N-representability conditions along a potential curve: starting from 7 electrons in 6 orbitals of the vinoxy radical with its H4–C1–C2–O dihedral at 90°

We compare three geometries.
A. The vinoxy radical (C₂H₃O, SMILES [CH2]C=O, with its heavy atoms numbered from the left), turned about its C1–C2 bond so that the dihedral H4–C1–C2–O is 90° (from 0°). Bond lengths in Å: C1–C2 1.41; C2–O 1.23.
B. The vinoxy radical, turned about its C1–C2 bond so that the dihedral H4–C1–C2–O is 150° (from 0°). Bond lengths in Å: C1–C2 1.41; C2–O 1.23.
C. The vinoxy radical, turned about its C1–C2 bond so that the dihedral H4–C1–C2–O is 180° (from 0°). Bond lengths in Å: C1–C2 1.41; C2–O 1.23.

We keep 7 electrons in 6 atom-centred combinations of ROHF/def2-SVP orbitals of the doublet, and freeze the other 16. They are 1 = sp(C1→C2), 2 = sp(C2→C1), 3 = p(C2), 4 = p(O), 5 = p′(O), 6 = p(C1).

H = Σ h_pq E_pq + ½ Σ (pq|rs)(E_pq E_rs − δ_qr E_ps), where E_pq = a_p†a_q + b_p†b_q, and a and b annihilate up and down electrons. Our bounds are for this finite model, defined by these rounded integrals, with h_pq = h_qp, (pq|rs) = (qp|rs) = (rs|pq) and all others zero. Repulsion integrals under 5 were replaced by their mean field. All energies are in millihartree. H leaves out the nuclear repulsion and the frozen electrons' energy, which change with the geometry, so only the gaps can be compared between geometries. Each integral is given at A/B/C.
h11 = −2674/−2678/−2680, h22 = −2997/−3010/−3015, h33 = −2762/−2790/−2797, h44 = −3238/−3239/−3238, h55 = −3241/−3237/−3235, h66 = −2302/−2286/−2281, h12 = −589/−588/−589, h13 = −1/−2/0, h14 = 0/1/0, h15 = −19/−18/−17, h16 = 50/26/0, h23 = 1/1/0, h24 = 0/−3/0, h25 = 98/98/98, h26 = 43/18/0, h34 = −119/−120/−120, h35 = 0/−3/0, h36 = 0/85/101, h46 = 0/8/9, h56 = −4/−11/0
(11|11) = 822/822/822, (11|22) = 540/540/540, (11|33) = 398/399/399, (11|44) = 254/252/252, (11|55) = 257/257/257, (11|66) = 574/588/593, (22|22) = 851/850/850, (22|33) = 631/637/639, (22|44) = 351/351/351, (22|55) = 357/357/357, (22|66) = 386/388/389, (33|33) = 634/642/644, (33|44) = 374/374/374, (33|55) = 367/367/367, (33|66) = 314/317/318, (44|44) = 805/803/802, (44|55) = 713/710/709, (44|66) = 227/218/216, (55|55) = 779/775/774, (55|66) = 230/221/219, (66|66) = 541/566/575
(12|12) = 18/17/17, (16|16) = 62/66/68, (23|23) = 67/71/72, (25|25) = 5/5/5, (26|26) = 5/0/0, (34|34) = 7/7/6, (36|36) = 0/0/5, (45|45) = 39/39/39
(11|12) = 28/28/28, (11|16) = 5/0/0, (11|25) = 15/15/15, (11|26) = −5/0/0, (11|34) = −10/−9/−9, (11|46) = 0/−7/−8, (22|12) = 26/25/25, (22|15) = 5/5/5, (22|25) = 25/24/24, (22|26) = −7/0/0, (22|34) = −17/−17/−17, (33|25) = 7/7/7, (33|34) = −9/−8/−8, (33|36) = 0/10/11, (44|15) = −9/−9/−9, (44|16) = −14/−7/0, (44|26) = −10/−5/0, (44|34) = −14/−11/−11, (44|36) = 0/8/9, (44|46) = 0/−7/−8, (44|56) = −7/0/0, (55|15) = −10/−10/−10, (55|16) = −15/−8/0, (55|26) = −10/−5/0, (55|34) = −12/−10/−9, (55|36) = 0/7/8, (55|46) = 0/−6/−7, (55|56) = −7/0/0, (66|12) = 5/5/5, (66|25) = 7/8/8, (66|34) = −6/−6/−6, (66|46) = 0/−6/−7
(12|36) = 0/−5/−6, (13|16) = 0/−6/−7, (16|23) = 0/−18/−21, (16|26) = 6/5/5, (23|24) = −6/−7/−7, (23|26) = 0/−8/−9

We want one set of conditions that bounds the energy E of the lowest doublet well at all three geometries. Which are needed where? The variational 2-RDM (two-electron reduced density matrix) lower bound, or bootstrap, is a semidefinite program. Its unknowns are the one- and two-body moments (expectation values), and it minimizes ⟨H⟩ under conditions that the true state meets. The moments that it finds, the minimizer, need not be those of any state. They can be taken real, and averaged over spin rotations and the changes of orbitals' signs that leave H unchanged. For an open shell, averaging over rotations makes the program smaller but the bound weaker. We start with the sum rules ⟨N⟩ = 7, ⟨E_pq N⟩ = 7⟨E_pq⟩ and ⟨S²⟩ = ¾, and with ⟨O†O⟩ ≥ 0 for every O that removes two electrons (the P condition), adds two (Q) or moves one (G). At each step we try further conditions, going on to larger ones, up to a limit, if none gains much. We shortlist them by their results, and from that list keep the cheapest that lowers the largest gap at least three quarters as much as the best.

For orbital 1, say, α1 = a1†a1, β1 = b1†b1, α1′ = 1 − α1, and S1 is its spin. Numbers are computed in floating point unless they are called proved. Proved bounds are rounded outwards. Unproved energies and gains can be off by 1 in their last digit, as we round them so that they add up. Working uses the printed numbers, an expectation value given without working uses the unrounded moments, and a 0 may be a small number rounded.

The upper bounds come from trial states. Their main configurations are given as the number of electrons in each orbital, with their weights rounded down.
At A, the lowest doublet eigenvector is at −13146.274, with 111121 34.1%, 110221 16.8%, 201121 13.5%, 021121 12.4%, 020221 6.9%, 200221 6.0%.
At B, the lowest doublet eigenvector is at −13214.787, with 111121 31.0%, 110221 13.7%, 201121 12.1%, 021121 11.4%, 020221 5.7%, 200221 4.8%.
At C, the lowest doublet eigenvector is at −13236.549, with 111121 30.4%, 110221 12.6%, 201121 11.8%, 021121 11.3%, 020221 5.3%, 200221 4.4%.

Step 1. P, Q and G leave gaps of 4.954, 10.863 and 11.431.

We look at A. We show a few of the moments, rounded, in units of 10⁻⁵. We mostly pick ones that differ a lot from the trial state's, or that a test below depends on.
moment | meaning | trial state | minimizer
S1·S2 | spin correlation of sp(C1→C2) and sp(C2→C1) | −40670 | −41243
S1·S5 | spin correlation of sp(C1→C2) and p′(O) | −1571 | −1765
S1·S6 | spin correlation of sp(C1→C2) and p(C1) | 2349 | 4278
S2·S6 | spin correlation of sp(C2→C1) and p(C1) | −2312 | −4319
S3·S6 | spin correlation of p(C2) and p(C1) | −327 | 785
E25 | an electron from p′(O) to sp(C2→C1) | −18887 | −19403
E32² | a pair from sp(C2→C1) to p(C2) | −796 | −2213
Against the trial state, the minimizer changes the terms of H that move no electrons by −6.64. Among the others, it saves most on moving an electron from p′(O) to sp(C2→C1) (−1.39), then a pair from sp(C2→C1) to p(C2) (−0.95), then an electron from p′(O) to p(C1) (−0.65).

To find the numbered tests, we scan thousands of simple inequalities at the minimizer, and pick a few that it breaks, favouring short ones with a large estimated gain.

(1) X = β1 + β2 + α5′ − α1 − α2 takes integer values, so X(X − 1) ≥ 0.
⟨½X(X − 1)⟩ = ⟨α1 + α2 − α1β1 + α1α2 − β1α2 − α1β2 + β1β2 − α1α5′ + β1α5′ − α2β2 − α2α5′ + β2α5′⟩ = 50973 + 50959 − 22347 + 1969 − 29464 − 29464 + 1969 − 2183 + 1006 − 22576 − 2352 + 1460 = −50, which is impossible. The trial state gives 277.

We look at B. The unit is now 10⁻⁴.
moment | meaning | trial state | minimizer
S1·S2 | spin correlation of sp(C1→C2) and sp(C2→C1) | −4043 | −4136
S1·S6 | spin correlation of sp(C1→C2) and p(C1) | 233 | 412
S2·S6 | spin correlation of sp(C2→C1) and p(C1) | −237 | −398
E25 | an electron from p′(O) to sp(C2→C1) | −1892 | −1987
E63 | an electron from p(C2) to p(C1) | −4102 | −4261
Against the trial state, the minimizer changes the terms of H that move no electrons by −14.21. Among the others, it saves most on moving an electron from p(C2) to p(C1) (−3.81), then an electron from p′(O) to sp(C2→C1) (−2.51), then a pair from sp(C2→C1) to p(C2) (−1.42).

Erdahl's T2 condition is ⟨O†O + OO†⟩ ≥ 0 for any sum O of products of a creator followed by two annihilators. The three-body terms cancel.
(2) This tests the amplitude for moving an electron from p′(O) to sp(C2→C1) with the T2 operators u = a6†a1a2, v = a6†a1a5 and w = b6†b1a2, writing (u,v) for ⟨u†v + vu†⟩.
(u,u) = ⟨α1α2α6′ + α1′α2′α6⟩ = ⟨α6 + α1α2 − α1α6 − α2α6⟩ = 4620 + 203 − 2432 − 2274 = 117
(v,v) = ⟨α1α5α6′ + α1′α5′α6⟩ = ⟨α1 − α1α5′ − α1α6 + α5′α6⟩ = 5163 − 238 − 2432 + 131 = 2624
(w,w) = ⟨β1α2β6′ + β1′α2′β6⟩ = ⟨β6 + β1α2 − β1β6 − α2β6⟩ = 4620 + 2960 − 2432 − 2539 = 2609
(u,v) = ⟨a2†a5α1 − a2†a5α6⟩ = −995 − (−459) = −536
(u,w) = ⟨a1†b6†b1a6⟩ = −275
(v,w) = 0
For O = 10u + 2v + w, (O,O) = 100(117) + 4(2624) + 2609 + 40(−536) + 20(−275) + 4(0) = −2135, which is impossible. The trial state gives 1546.

We look at C.
moment | meaning | trial state | minimizer
S1·S2 | spin correlation of sp(C1→C2) and sp(C2→C1) | −4038 | −4133
S1·S6 | spin correlation of sp(C1→C2) and p(C1) | 225 | 395
S2·S6 | spin correlation of sp(C2→C1) and p(C1) | −229 | −377
S3·S4 | spin correlation of p(C2) and p(O) | −3600 | −3721
E25 | an electron from p′(O) to sp(C2→C1) | −1880 | −1978
Against the trial state, the minimizer changes the terms of H that move no electrons by −15.23. Among the others, it saves most on moving an electron from p′(O) to sp(C2→C1) (−2.59), then an electron from p(C2) to p(C1) (−1.81), then a pair from sp(C2→C1) to p(C2) (−1.44).

(3) This tests the amplitude for moving an electron from p′(O) to sp(C2→C1) with the T2 operators u = a6†a1a2, v = a6†a1a5 and w = b6†a1b2.
(u,u) = ⟨α1α2α6′ + α1′α2′α6⟩ = ⟨α6 + α1α2 − α1α6 − α2α6⟩ = 4515 + 200 − 2361 − 2237 = 117
(v,v) = ⟨α1α5α6′ + α1′α5′α6⟩ = ⟨α1 − α1α5′ − α1α6 + α5′α6⟩ = 5177 − 233 − 2361 + 116 = 2699
(w,w) = ⟨α1β2β6′ + α1′β2′β6⟩ = ⟨β6 + α1β2 − α1β6 − β2β6⟩ = 4515 + 2956 − 2098 − 2237 = 3136
(u,v) = ⟨a2†a5α1 − a2†a5α6⟩ = −992 − (−438) = −554
(u,w) = ⟨a2†b6†b2a6⟩ = 252
(v,w) = ⟨a6†b2†b6a5⟩ = 68
For O = 14u + 3v − w, (O,O) = 196(117) + 9(2699) + 3136 + 84(−554) − 28(252) − 6(68) = −3641, which is impossible. The trial state gives 2463. Mixing in 3641/6104 ≈ 60% of the trial state would repair it, so alone it can close at most that much of the gap.

(4) X = α3 + α4 + α6 − 1 takes integer values, so X(X − 1) ≥ 0.
⟨½X(X − 1)⟩ = ⟨1 − α3 − α4 − α6 + α3α4 + α3α6 + α4α6⟩ = 10000 − 4270 − 6281 − 4515 + 863 + 1058 + 3133 = −12, which is impossible. The trial state gives 4.3.

T1 is like T2, but for products of three annihilators. Braces limit O to some orbitals. Three sets in braces give the orbitals for each of O's three factors. Doublet or quartet limits O to that spin. We can ask that a few orbitals have a positive reduced density matrix, with only the electron numbers and spins that the other orbitals can complete. Its higher moments are new unknowns, shared with any other condition on those orbitals.
A condition's cost is its number of Lagrange multipliers: one for an equation or inequality, and r(r + 1)/2 for each spin block with r rows, which makes 2034 for P, Q and G. Its gain is the rise in the bound when we add it and solve again.
To search for good orbitals for a type of condition, we estimate the gains of many choices at one geometry, solve with up to three of the most promising, and list the best at that geometry. Other candidates may just take the orbitals of a numbered test. In all we solve with 18 conditions, and list 10.
condition | cost | gain at A | gain at B | gain at C | largest gap
(3) alone | 1 | 0.139 | 0.494 | 0.525 | 10.906
(3) with any coefficients | 6 | 0.197 | 0.561 | 0.572 | 10.859
quartet T1 on {1,2,5,6} | 10 | 0.122 | 0.140 | 0.092 | 11.339
T2 on {6}†{1}{2,5} | 13 | 0.282 | 0.690 | 0.691 | 10.740
(4) for every choice of orbitals | 20 | 0.042 | 0.100 | 0.122 | 11.309
T1 on {3,4,6} | 37 | 0.023 | 0.844 | 1.013 | 10.418
quartet T1 on {1,2,3,4,6} | 55 | 0.084 | 0.147 | 0.214 | 11.217
(1) for every choice of orbitals | 60 | 0.030 | 0.007 | 0.003 | 11.428
density matrix of {3,4,6} | 104 | 0.066 | 1.699 | 1.806 | 9.625
T1 on {1,6}{2,5}{1,3,6} | 157 | 1.073 | 1.127 | 1.096 | 10.335
We keep the density matrix of {3,4,6}, and the gaps become 4.888, 9.164 and 9.625.

Step 2. The largest gap is at C.
moment | meaning | trial state | minimizer
S1·S2 | spin correlation of sp(C1→C2) and sp(C2→C1) | −4038 | −4126
S1·S6 | spin correlation of sp(C1→C2) and p(C1) | 225 | 421
S2·S6 | spin correlation of sp(C2→C1) and p(C1) | −229 | −422
E25 | an electron from p′(O) to sp(C2→C1) | −1880 | −1974
E15E21 | electrons from p′(O) to sp(C1→C2) and from sp(C1→C2) to sp(C2→C1) | 2886 | 3041

(5) This tests the amplitude for moving an electron from p′(O) to sp(C2→C1) with the T2 operators u = b1†a1a2, v = b1†a1a5 and w = b6†a2a6.
(u,u) = ⟨α1β1′α2 + α1′β1α2′⟩ = ⟨β1 − α1β1 + α1α2 − β1α2⟩ = 5171 − 2316 + 201 − 2952 = 104
(v,v) = ⟨α1β1′α5 + α1′β1α5′⟩ = ⟨α1 − α1β1 − α1α5′ + β1α5′⟩ = 5171 − 2316 − 230 + 125 = 2750
(w,w) = ⟨α2α6β6′ + α2′α6′β6⟩ = ⟨β6 + α2α6 − α2β6 − α6β6⟩ = 4533 + 2233 − 2514 − 386 = 3866
(u,v) = ⟨a2†a5α1 − a2†a5β1⟩ = −992 − (−463) = −529
(u,w) = ⟨a1†b6†b1a6⟩ = −281
(v,w) = 0
For O = 16u + 3v + w, (O,O) = 256(104) + 9(2750) + 3866 + 96(−529) + 32(−281) + 6(0) = −4536, which is impossible. The trial state gives 3998.

We solve with 11 conditions, and list 6.
condition | cost | gain at A | gain at B | gain at C | largest gap
(5) with any coefficients | 6 | 0.269 | 0.622 | 0.733 | 8.892
T1 on {1,2,5} | 37 | 0.229 | 0.197 | 0.241 | 9.384
T2 on {3,4,6}†{1}{1,2,5} | 141 | 0.892 | 1.929 | 2.075 | 7.550
T2 on {2,3,4,5}†{1,2}{1,2} | 146 | 0.270 | 0.131 | 0.097 | 9.528
T2 on {1,6}†{1,6}{2,5} | 172 | 0.500 | 1.020 | 1.050 | 8.575
T1 on {1,2}{1,3,6}{2,3,6} | 181 | 0.100 | 0.376 | 0.426 | 9.199
We keep T2 on {3,4,6}†{1}{1,2,5}, and the gaps become 3.996, 7.235 and 7.550.

Step 3. The largest gap is at C.
moment | meaning | trial state | minimizer
S1·S2 | spin correlation of sp(C1→C2) and sp(C2→C1) | −4038 | −4063
S1·S6 | spin correlation of sp(C1→C2) and p(C1) | 225 | 382
S2·S6 | spin correlation of sp(C2→C1) and p(C1) | −229 | −392
E63 | an electron from p(C2) to p(C1) | −4754 | −4860
E32² | a pair from sp(C2→C1) to p(C2) | −90 | −424

(6) This tests the amplitude for moving two electrons from sp(C1→C2) and p′(O) to sp(C2→C1) with the T2 operators u = b1†a1a2, v = b2†a1a5 and w = b6†a2a6.
(u,u) = ⟨α1β1′α2 + α1′β1α2′⟩ = ⟨β1 − α1β1 + α1α2 − β1α2⟩ = 5161 − 2350 + 199 − 2908 = 102
(v,v) = ⟨α1β2′α5 + α1′β2α5′⟩ = ⟨α1 − α1β2 − α1α5′ + β2α5′⟩ = 5161 − 2908 − 224 + 130 = 2159
(w,w) = ⟨α2α6β6′ + α2′α6′β6⟩ = ⟨β6 + α2α6 − α2β6 − α6β6⟩ = 4542 + 2240 − 2501 − 416 = 3865
(u,v) = ⟨−a2†b2†b1a5⟩ = 469
(u,w) = ⟨a1†b6†b1a6⟩ = −255
(v,w) = 0
For O = 18u − 4v + w, (O,O) = 324(102) + 16(2159) + 3865 − 144(469) + 36(−255) − 8(0) = −5259, which is impossible. The trial state gives 5266. So alone it can close at most 5259/10525 ≈ 50% of the gap.

T2′ extends T2 by letting each of its two squares add its own single annihilators, on any of the same orbitals, to O.
We solve with 32 conditions, and list 12. From a long list like this one we also drop some at random, but never the best of all at that geometry.
condition | cost | gain at A | gain at B | gain at C | largest gap
(6) alone | 1 | 0.017 | 0.391 | 0.445 | 7.105
quartet T1 on {1,2,5,6} | 10 | 0.329 | 0.207 | 0.232 | 7.318
T1 on {2}{1,5}{3,6} | 46 | 0.375 | 0.933 | 0.966 | 6.584
quartet T1 on {1,2,3,5,6} | 55 | 0.362 | 0.465 | 0.465 | 7.085
T2 on {1,2}†{1,6}{1,2,6} | 157 | 0.415 | 0.024 | 0.003 | 7.547
T2 on {1,6}†{1,6}{2,5} | 172 | 0.092 | 0.243 | 0.271 | 7.279
T1 on {1,2,5,6} | 220 | 0.827 | 0.852 | 0.801 | 6.749
T2 on {1,2,6}†{1,6}{2,5} | 378 | 0.242 | 0.453 | 0.510 | 7.040
T1 on {2,3}{1,3,5,6}{1,3,5,6} | 451 | 0.595 | 1.329 | 1.389 | 6.161
T2′ on {1,2,5} | 606 | 0.355 | 0.164 | 0.276 | 7.274
T1 on {1,2,3,5,6} | 875 | 1.338 | 2.029 | 2.049 | 5.501
T2′ on {1,2,5,6}†{2,6}{1,2,6} | 898 | 0.723 | 0.938 | 0.965 | 6.585
We keep T1 on {1,2,3,5,6}, and the gaps become 2.658, 5.206 and 5.501.

Step 4. The largest gap is at C.
moment | meaning | trial state | minimizer
S1·S3 | spin correlation of sp(C1→C2) and p(C2) | −148 | −216
S1·S6 | spin correlation of sp(C1→C2) and p(C1) | 225 | 307
S2·S6 | spin correlation of sp(C2→C1) and p(C1) | −229 | −319
E25 | an electron from p′(O) to sp(C2→C1) | −1880 | −1973
E63 | an electron from p(C2) to p(C1) | −4754 | −4851

We solve with 15 conditions, and list 9.
condition | cost | gain at A | gain at B | gain at C | largest gap
T2 on {1,2}†{3,4,6}{3,4,6} | 192 | 0.000 | 0.000 | 0.002 | 5.499
quartet T1 | 210 | 0.126 | 0.272 | 0.274 | 5.227
T1 on {1,2,4,5} | 220 | 0.008 | 0.002 | 0.002 | 5.499
T2 on {1,2,5}†{3,4,6}{3,4,6} | 423 | 0.001 | 0.171 | 0.275 | 5.226
T2′ on {1,2,6} | 606 | 0.075 | 0.000 | 0.000 | 5.501
T2′ on {1,2,3} | 606 | 0.000 | 0.000 | 0.000 | 5.501
T1 on {2,3}{1,2,3,5}{1,3,4,5,6} | 1008 | 0.591 | 0.647 | 0.601 | 4.900
density matrices of {1,2,5,6} and {1,3,4,6} | 1692 | 1.331 | 3.191 | 3.543 | 2.015
all of T1 | 2695 | 1.126 | 1.816 | 1.876 | 3.625
We keep the density matrices of {1,2,5,6} and {1,3,4,6}, and the gaps become 1.327, 2.015 and 1.958.

Step 5. The largest gap is at B.
moment | meaning | trial state | minimizer
S1·S3 | spin correlation of sp(C1→C2) and p(C2) | −147 | −218
S2·S3 | spin correlation of sp(C2→C1) and p(C2) | 143 | 221
S2·S4 | spin correlation of sp(C2→C1) and p(O) | −151 | −215
E25 | an electron from p′(O) to sp(C2→C1) | −1892 | −1918
E32² | a pair from sp(C2→C1) to p(C2) | −88 | −184

We solve with 14 conditions, and list 8.
condition | cost | gain at A | gain at B | gain at C | largest gap
quartet T1 | 210 | 0.003 | 0.029 | 0.033 | 1.986
T1 on {3,4,5,6} | 220 | 0.003 | 0.014 | 0.000 | 2.001
density matrices of {1,2,3}, {1,2,4}, {1,3,5} and {1,4,5} | 416 | 0.163 | 0.145 | 0.126 | 1.870
T2′ on {2,3,4} | 606 | 0.010 | 0.000 | 0.000 | 2.015
T1 on {2,4,6}{1,2,3,6}{1,3,4,6} | 796 | 0.079 | 0.101 | 0.096 | 1.914
density matrix of {1,2,3,6} | 846 | 0.669 | 0.835 | 0.897 | 1.180
all of T1 | 2695 | 0.477 | 0.547 | 0.476 | 1.482
T2′ on {1,2,3,4,5,6}†{1,2,3,4}{1,2,3,4} | 6552 | 0.529 | 0.307 | 0.353 | 1.708
We keep the density matrix of {1,2,3,6}, and the gaps become 0.658, 1.180 and 1.061.

The non-parallelity error, the largest gap less the smallest, has gone from 6.477 to 0.522. For comparison, P, Q and G would leave 1.533, 3.743 and 4.052 with all of T1 at a cost of 2695, or 0.057, 0.231 and 0.245 with all of T2′ at a cost of 30201.

For the member of the multiplet with Sz = S, which S₊ annihilates, instead of the average over rotations, P, Q and G alone would cost 5772 and leave an energy gap of 2.862 at A, 3.933 at B and 3.911 at C.

For the conditions that we kept, the Lagrange multipliers write H as a constant plus terms with nonnegative expectation values (a sum-of-squares certificate, too long to print). Rounding them and the trial states, checking in exact arithmetic and rounding the result outwards proves −13146.933 ≤ E(A) ≤ −13146.274, −13215.968 ≤ E(B) ≤ −13214.786 and −13237.611 ≤ E(C) ≤ −13236.549.
Evaluating the certificate in the trial state shows where the remaining gap at B is, rounded so as to add up: 0.037 in P, 0.108 in Q, 0.315 in G, 0.162 in T2 on {3,4,6}†{1}{1,2,5}, 0.063 in T1 on {1,2,3,5,6}, 0.401 in the density matrices of {1,2,5,6} and {1,3,4,6} and 0.094 in the density matrix of {1,2,3,6}. The other condition has under 0.001.